Two electrons in a hard sphere of radius 0.25

In atomic units two electrons have H = −½∇₁² − ½∇₂² + 1/r₁₂, in the continuum ball r < 0.25, with ψ = 0 at its wall. Enclose E, the lowest ³S level.

Bounds are rounded outwards (lower ones, floors and orbital energies down, and upper ones and Ritz values up). Gaps and differences come from the printed numbers.

Inside the ball 1/r₁₂ ≥ 2, which leaves independent electrons. Their orbitals, bounded by local energies and named as in hydrogen, put floors under the first levels. The last column is an estimate from above, from the largest basis below.
level | orbitals | their energies | floor | Ritz value
1 | 1s 2s | 78.9, 315.8 | 396.7 | 400.8
2 | 2p 3p | 161.5, 477.4 | 640.9 | 645.3
3 | 1s 3s | 78.9, 710.6 | 791.5 | 796.3
4 | 3d 4d | 265.7, 661.7 | 929.4 | 933.7
Given a floor ρ under level 2, Temple's inequality is E ≥ ⟨H⟩ − variance/(ρ − ⟨H⟩) for ⟨H⟩ < ρ. Lehmann's method optimizes it, and can use any later floor that exceeds the previous level's Ritz value, as at levels 2, 3 and 4.

Let x₁, x₂ and x₁₂ be the distances in units of the radius. Trial functions are (1 − x₁)(1 − x₂) times a polynomial Q in them.
Q = x₁ − x₂ has, in the unit ball, ⟨−½∇₁²⟩ = 13 and ⟨1/x₁₂⟩ = 49/33. In H these count 32 and 4 times, for both electrons. So ⟨H⟩ ≈ 416.00 + 5.94, and E ≤ 422.0. With variance 49630, Temple subtracts 49630/219.0: E ≥ 195, which is weaker than level 1's floor.
Q = −(x₁ − x₂) + 8(x₁² − x₂²) − 6(x₁³ − x₂³) + 2(x₁²x₂ − x₁x₂²) has ⟨−½∇₁²⟩ = 17097/1385 and ⟨1/x₁₂⟩ = 26971/18005. So ⟨H⟩ ≈ 395.02 + 5.99, and E ≤ 401.1. With variance 1372, Temple subtracts 1372/239.9: E ≥ 395.2, which is weaker than level 1's floor.

All Q up to a given degree, with gaps relative to ⟨1/r₁₂⟩ ≈ 5.97:
degree | functions | level whose floor is used | Lehmann lower | Ritz upper | relative gap | seconds, given the integrals
1 | 1 | 2 | 195 | 422 | 38 | 0.005
2 | 3 | 2 | 274 | 421 | 25 | 0.01
3 | 7 | 2 | 398.4 | 401.00 | 0.44 | 0.01
4 | 13 | 4 | 400.05 | 400.99 | 0.16 | 0.01
5 | 22 | 4 | 400.7630 | 400.77049 | 0.0013 | 0.01
7 | 50 | 4 | 400.769662 | 400.7696828 | 3.5e-6 | 0.02
9 | 95 | 4 | 400.769681442 | 400.7696814878 | 7.7e-9 | 0.02
11 | 161 | 2 | 400.7696814842 | 400.7696814865 | 3.9e-10 | 0.04
The first of these printed bounds to beat the floor 396.7 is at degree 3.

At degree 5, keeping only some powers of x₁₂, with the best Ritz value standing for E:
powers | functions | Lehmann | Ritz | E − Lehmann | Ritz − E
0 only | 9 | 400.747 | 400.783 | 0.023 | 0.013
0, 2, 4 | 14 | 400.761 | 400.7716 | 0.0087 | 0.0019
0, 1 | 15 | 400.7628 | 400.77060 | 0.0069 | 9.2e-4

The best function's kinetic energy is 394.8 (uncertified). As the radius varies:
radius | lower | upper
0.15 | 1106.608 | 1106.609
0.2 | 624.335 | 624.336
0.25 | 400.769 | 400.770
0.3 | 279.141 | 279.142